Li₃Be¹²⁺ as a chain of two pairs: a lower bound from the local energy of a combination of Slater functions

An electron moves around these fixed nuclei, with positions (x, y, z) in bohr:
  1: charge 4 at (0, 0, −0.912)
  2: charge 3 at (0, 0, −0.212)
  3: charge 3 at (0, 0, 0.838)
  4: charge 3 at (0, 0, 1.538)
E is the ground-state energy. In atomic units, without the constant repulsion between the nuclei, H = −∇²/2 + V, where V is the sum over the nuclei of −(charge)/(distance from the nucleus). Write Δ for ∇².
A variational calculation with many Gaussians gives E ≈ −16.12 (computed). The task is to prove a lower bound without a basis set.

Terms that are alike share a coefficient, and are written as sums:
  Σ is over all the nuclei
  Σ_A is over nucleus 1
  Σ_C is over nucleus 3
  Σ_D is over nucleus 4
  Σ_K is over the pair (1, 2), 0.70 apart
  Σ_L is over the pair (3, 4), 0.70 apart
  Σ_M is over the pair (2, 3), 1.1 apart
Inside a sum, a is the electron's distance from the first nucleus and b from the second. So |∇a| = 1 and Δa = 2/a, and c = ∇a·∇b is the cosine of the angle between the directions to the two nuclei. Also r² = x² + y² + z².

For a positive function P, which may have cusps but no kink across a surface, the local energy of φ = P is
  W = Hφ/φ = V − ΔP/(2P).
For any state ψ, integration by parts gives ⟨ψ|H − W|ψ⟩ = ∫|∇ψ − ψ∇φ/φ|²/2 ≥ 0, so E ≥ inf W (Barta's inequality). If P is a linear combination of fixed functions, W ≥ a given bound is one linear constraint on the coefficients for each point, so the best bound comes from linear programs, and needs no integrals. Only a few constraints are active. Adding a multiple of f to P changes W at the rate ((V − W)f − Δf/2)/P. The sum of these rates, weighted by the active constraints' Lagrange multipliers, is the rate at which the best bound starts to change, so it gives the coefficient's sign. The exception is an f that outgrows P far away, as a negative coefficient would then make P negative. Limits are for ε → 0⁺. Where W diverges, the constraint is that its leading coefficient is not negative, and the rates are those of that coefficient. The rates use the printed coefficients. Multipliers and optimized values are only computed. The multipliers add up to 1, apart from those where W diverges, and negligible ones are left out. “Proved” means that P > 0 and W ≥ the bound were verified for all configurations by interval arithmetic on boxes, with 1/r as a coordinate far away, and with each pole bounded through its coefficient. Proved bounds are rounded down, and the gaps and their percentages come from the bounds and E as printed.

Far away, W tends to −k²/2 if P falls off as exp(−kr), so the bound can only approach E if k ≤ √(−2E) ≈ 5.68. Start with equal orbitals on all the nuclei, P = Σ(exp(−4.9a)). At a nucleus, W has a pole with coefficient 4.9/P minus the charge. For one nucleus of each kind:
  nucleus 1: P ≈ 1.033, coefficient 0.743
  nucleus 2: P ≈ 1.038, coefficient 1.721
  nucleus 3: P ≈ 1.038, coefficient 1.721
  nucleus 4: P ≈ 1.033, coefficient 1.743
No pole is negative, and E ≥ −21.7 is proved, which leaves a gap of 5.6 to the computed E. W is lowest at (0, 0, −0.58), 0.33 from nucleus 1, which is constraint (1).

Each new term comes from a scan of simple ones, with exponents and constants sized from the variational calculation. Every candidate in turn is added, with all the coefficients roughly optimized, and is set aside if that fails or makes them very large. One of the rest is picked by how close its bound comes to the computed E, with a penalty for a long formula. The other candidates shown are sampled afterwards, favouring those that gain, but leaving out any that beat it or nearly tie. Pairs of the candidates shown are tried too, though some may be skipped. A pair is kept only if it looks clearly better than those tried that include the term picked and have no tiny coefficient. These tries are reported only when they are adopted.

Round 1. About 130 candidates are tried for a term βf, including these:
  f = Σ_A(a² exp(−10a)), Δf = Σ_A((6 − 60a + 100a²) exp(−10a)).
  f = Σ_L(exp(−3.92a − 0.98b)), Δf = Σ_L((−7.84/a − 1.96/b + 0.9604(17 + 8c)) exp(−3.92a − 0.98b)).
  f = Σ_K((a − b) exp(−4.9a)), Δf = Σ_K((2/a − 9.8(a − b)/a − 2/b + 9.8(c − 1) + 24.01(a − b)) exp(−4.9a)).
  f = Σ_A(exp(−4.9a)/(0.3 + a)), Δf = Σ_A((−9.8/(a(0.3 + a)) + 24.01/(0.3 + a) − 2/(a(0.3 + a)²) + 9.8/(0.3 + a)² + 2/(0.3 + a)³) exp(−4.9a)).
  f = Σ_C(a² exp(−10a)), Δf = Σ_C((6 − 60a + 100a²) exp(−10a)).
With all the coefficients optimized again:
  f | rate at (1) | best β | bound
  Σ_A(a² exp(−10a)) | 0.12 | 11 | −20.8
  Σ_L(exp(−3.92a − 0.98b)) | −0.014 | no gain (meaning under about 1% of what is left to gain)
  Σ_K((a − b) exp(−4.9a)) | 5.1 | 0.33 | −20.0
  Σ_A(exp(−4.9a)/(0.3 + a)) | −4.1 | −0.055 | −21.4
  Σ_C(a² exp(−10a)) | −0.00012 | no gain
Keep Σ_K((a − b) exp(−4.9a)), so that P = Σ(exp(−4.9a)) + β Σ_K((a − b) exp(−4.9a)).
With β = 0.4, E ≥ −20 is proved, which leaves a gap of 3.9.

Round 2. About 120 candidates are tried for a term γf, including these:
  f = Σ_D(exp(−4.9a)), Δf = Σ_D((24.01 − 9.8/a) exp(−4.9a)).
  f = z exp(−4.9√(0.1 + r²))/(0.1 + r²), Δf = (−24.5z/((0.1 + r²)√(0.1 + r²)) − 10z/(0.1 + r²)² + 24.01r²z/(0.1 + r²)² + 24.5r²z/((0.1 + r²)²√(0.1 + r²)) + 8r²z/(0.1 + r²)³) exp(−4.9√(0.1 + r²)).
  f = Σ_K(b² exp(−4.9a)), Δf = Σ_K((6 − 9.8b²/a + 24.01b² − 19.6bc) exp(−4.9a)). It outgrows P far away, so γ ≥ 0.
  f = Σ_M(exp(−5a − 5b)), Δf = Σ_M((−10/a − 10/b + 50 + 50c) exp(−5a − 5b)).
  f = Σ_M((a − b)² exp(−2.45a − 2.45b)), Δf = Σ_M((4(a − b)/a − 4.9(a − b)²/a − 4(a − b)/b − 4.9(a − b)²/b + 4(1 − c) + 12.005(1 + c)(a − b)²) exp(−2.45a − 2.45b)).
With all the coefficients optimized again:
  f | best γ | bound
  Σ_D(exp(−4.9a)) | −0.70 | −19.9
  z exp(−4.9√(0.1 + r²))/(0.1 + r²) | 0.11 | −19.2
  Σ_K(b² exp(−4.9a)) | no gain
  Σ_M(exp(−5a − 5b)) | 1.2 | −19.3
  Σ_M((a − b)² exp(−2.45a − 2.45b)) | −5.1 | −19.1
Keep Σ_M((a − b)² exp(−2.45a − 2.45b)), so that P = Σ(exp(−4.9a)) + β Σ_K((a − b) exp(−4.9a)) + γ Σ_M((a − b)² exp(−2.45a − 2.45b)).
With γ = −5 and β = 0.4, E ≥ −19.1 is proved, which leaves a gap of 3.0.
At the optimum, the active constraints are:
  (1) (0, 0, 1.16), 0.32 from nucleus 3: multiplier 0.96
  (2) (0.39, 0, −0.19), 0.39 from nucleus 2: multiplier 0.04
  (3) (ε, 0, −0.912), on nucleus 1: the coefficient of 1/ε in W, multiplier 0.0042

Round 3. So far k = 4.9. Try other values in P = Σ(exp(−ka)) + β Σ_K((a − b) exp(−ka)) + γ Σ_M((a − b)² exp(−0.5ka − 0.5kb)), optimizing the coefficients for each:
  k = 4: −20.90
  k = 4.5: −18.96
  k = 4.9: −19.08
  k = 5.3: −19.89
  k = 5.6: −20.70
Keep k = 4.5, so that P = Σ(exp(−4.5a)) + β Σ_K((a − b) exp(−4.5a)) + γ Σ_M((a − b)² exp(−2.25a − 2.25b)).
With γ = −5 and β = 0.3, E ≥ −19.1 is proved, which leaves a gap of 3.0.
At the optimum, the active constraints are:
  (1) (0, 0, −0.52), 0.31 from nucleus 2: multiplier 0.94
  (2) (0, 0, −0.04), 0.17 from nucleus 2: multiplier 0.06
  (3) (ε, 0, −0.912), on nucleus 1: the coefficient of 1/ε in W, multiplier 3

Round 4. About 120 candidates are tried for a term δf, including these:
  f = Σ_K(exp(−2.25a − 4.5b)), Δf = Σ_K((−4.5/a − 9/b + 5.0625(5 + 4c)) exp(−2.25a − 4.5b)).
  f = Σ_K((b² − a²) exp(−10b)), Δf = Σ_K((20a²/b − 60b − 100a² + 40ac + 100b²) exp(−10b)).
  f = Σ_D(a³ exp(−4.5a)), Δf = Σ_D((12a − 36a² + 20.25a³) exp(−4.5a)). It outgrows P far away, so δ ≥ 0.
  f = Σ_L(ab exp(−2.25a − 2.25b)), Δf = Σ_L((2a/b + 2b/a − 4.5a(2 + c) − 4.5b(2 + c) + 2c + 10.125ab(1 + c)) exp(−2.25a − 2.25b)). It outgrows P far away, so δ ≥ 0.
With all the coefficients optimized again:
  f | rates at (1), (2), (3) | weighted sum | best δ | bound
  Σ_K(exp(−2.25a − 4.5b)) | 4.6, −0.62, −0.093 | 4.0 | 0.42 | −18.50
  Σ_K((b² − a²) exp(−10b)) | 2.4, −9.1, −0.0022 | 1.7 | 0.19 | −18.80
  Σ_D(a³ exp(−4.5a)) | −0.021, −0.12, −0.0012 | −0.031 | no gain
  Σ_L(ab exp(−2.25a − 2.25b)) | −0.033, −0.19, −0.0017 | −0.048 | no gain
Keep Σ_K(exp(−2.25a − 4.5b)), so that P = Σ(exp(−4.5a)) + β Σ_K((a − b) exp(−4.5a)) + γ Σ_M((a − b)² exp(−2.25a − 2.25b)) + δ Σ_K(exp(−2.25a − 4.5b)).
With δ = 0.4, γ = −2 and β = 0.24, E ≥ −18.5 is proved, which leaves a gap of 2.4.

So far, P = Σ(exp(−4.5a)) + 0.24 Σ_K((a − b) exp(−4.5a)) − 2 Σ_M((a − b)² exp(−2.25a − 2.25b)) + 0.4 Σ_K(exp(−2.25a − 4.5b))
gives E ≥ −18.5. The gap is 15% of the binding energy, −E.

The search went further. Those steps are left out, as each gained little or was not proved, but they did lead to a better bound. The best one proved is E ≥ −18.3, which leaves a gap of 2.2, and comes from
  P = Σ(exp(−4.5a)) − 2 Σ_M((a − b)² exp(−2.25a − 2.25b)) + 2 Σ_K(exp(−2.25a − 4.5b)) − 0.9 Σ_M(exp(−2.25a − 4.5b)).